Temple's bound with a proved gap for a 14-site piece of the square lattice in the Hubbard model

The sites, with one orbital each, lie on a square grid:

 1   2   3   4   5
 6   7   8   9  10
    11  12
    13  14

The 19 nearest-neighbour bonds are 1–2–3–4–5, 6–7–8–9–10, 11–12, 13–14, 1–6, 2–7, 3–8, 4–9, 5–10, 7–11, 8–12, 11–13 and 12–14. The Hamiltonian is H = −t Σ hᵢⱼ + U Σ nᵢ↑nᵢ↓, where hᵢⱼ = Σσ (c†ᵢσ cⱼσ + h.c.) hops along a bond. Here t = 1 and U = 8, so energies are in units of t.

With four electrons and total spin 0, this finite lattice model has 3,185 multiplets, with energies E₀ ≤ E₁ ≤ …. We bound E₀ from both sides, using only products of the Hamiltonian with vectors.

Bounds are rounded outwards: lower ones (including Temple's ρ) down, and upper ones (the mean energies) up. Differences and percentages come from the printed numbers.

Temple's inequality says that a state with mean energy m and variance σ² gives E₀ ≥ m − σ²/(ρ − m), provided that m < ρ ≤ E₁. It follows from ⟨(H − E₀)(H − ρ)⟩ ≥ 0. A Ritz value for E₁ is an upper bound, so it can't serve as ρ. But the repulsion is positive, so no level Eⱼ falls as U grows, and at U = 0 all are known. The one-electron levels are ±2.9811, ±2.1644, ±1.8758, ±1.0628, ±0.7909, ±0.3932 and 0 (twice). Listing their occupations from the lowest up, the free singlets begin:

level | occupations | energy
E₀ | 22 | −10.2910
E₁ | 211 | −10.0024
E₂ | 202 | −9.7138
E₃ | 2101 | −9.1894
E₄ | 121 | −9.1857
E₅ | 21001 | −8.9175

The free E₁ gives ρ = −10.003, but at U = 8 the best trial state has m = −9.2317349, which is above it. So start from E₅ ≥ −8.918 and raise U in steps, with the start and the steps planned from the numerical low spectrum up to the final U. Eⱼ ≥ x means that at most j levels lie below x, so finding i of them in a window under x leaves at most j − i below the window, there and at all larger U. Residuals verify each value to 10⁻⁴ (0.04 s in all, without the planning).

U | known | eigenvalues found below that | conclusion
0.85 | E₅ ≥ −8.918 | −8.9231, −8.9412 | E₃ ≥ −8.942
3.8 | E₃ ≥ −8.942 | −8.9472 | E₂ ≥ −8.948
8 | E₂ ≥ −8.948 | −9.0147 | E₁ ≥ −9.015

So ρ = −9.015 is valid at U = 8, whereas such a chain from E₂ or E₃ is estimated to end near −9.72 or −9.21. The trial states are Lanczos vectors grown from the free ground singlet, which has Σ⟨nᵢ↑nᵢ↓⟩ = 0.00137 + 0.00916 + 0.02201 + 0.06149 + 0.02089 + 0.00355 + 0.04763 + 0.03759 + 0.04899 + 0.01827 + 0.03726 + 0.01988 + 0.00801 + 0.00558 = 0.34168, and so m ≈ −10.2910 + 8×0.34168. The tridiagonal matrix begins with −7.56, 3.53, 10.33, 3.75, 3.96 on its diagonal and 4.17, 4.81, 9.23, 5.26 beside it. Lehmann's bound is Temple's for the vector of the same Krylov space that makes it highest. Widths are shares of the 1.67 that m gains in all.

Lanczos steps | m ≥ E₀ | σ² | ρ − m | Temple | width | Lehmann | width
0 | −7.557 | 17.4 | −1.458 | no bound | – | no bound | –
1 | −8.950 | 2.33 | −0.065 | no bound | – | no bound | –
2 | −9.080 | 0.611 | 0.065 | −18.5 | 564% | −17.0 | 474%
3 | −9.154 | 0.245 | 0.139 | −10.92 | 106% | −10.39 | 74%
4 | −9.179 | 0.127 | 0.164 | −9.96 | 47% | −9.63 | 27%
6 | −9.208 | 0.0506 | 0.193 | −9.48 | 16% | −9.33 | 7.3%
8 | −9.219 | 0.0302 | 0.204 | −9.37 | 9.0% | −9.266 | 2.8%
10 | −9.226 | 0.0149 | 0.211 | −9.297 | 4.3% | −9.247 | 1.3%
12 | −9.2294 | 0.00461 | 0.2144 | −9.251 | 1.3% | −9.2369 | 0.45%
15 | −9.23053 | 0.00146 | 0.21553 | −9.2374 | 0.41% | −9.2325 | 0.12%
20 | −9.23145 | 0.000996 | 0.21645 | −9.2361 | 0.28% | −9.23176 | 0.019%
25 | −9.231727 | 0.000037 | 0.216727 | −9.23190 | 0.010% | −9.231737 | 0.00060%
30 | −9.2317349 | 0.0000012 | 0.2167349 | −9.231741 | 0.00037% | −9.231736 | 0.000066%

Taking E₀ ≈ −9.2317349, after eight steps the upper bound is off by 0.013 and Temple's by 0.14. The inequality allows the admixed states to sit at ρ, 0.217 above E₀, while their typical excitation energy σ²/(m − E₀) is 0.0302/0.013 ≈ 2.3. Temple's last bound is −9.231741, and Lehmann's best gives −9.231736 ≤ E₀ ≤ −9.2317349. This singlet is nondegenerate, with the next at least 0.2167349 higher.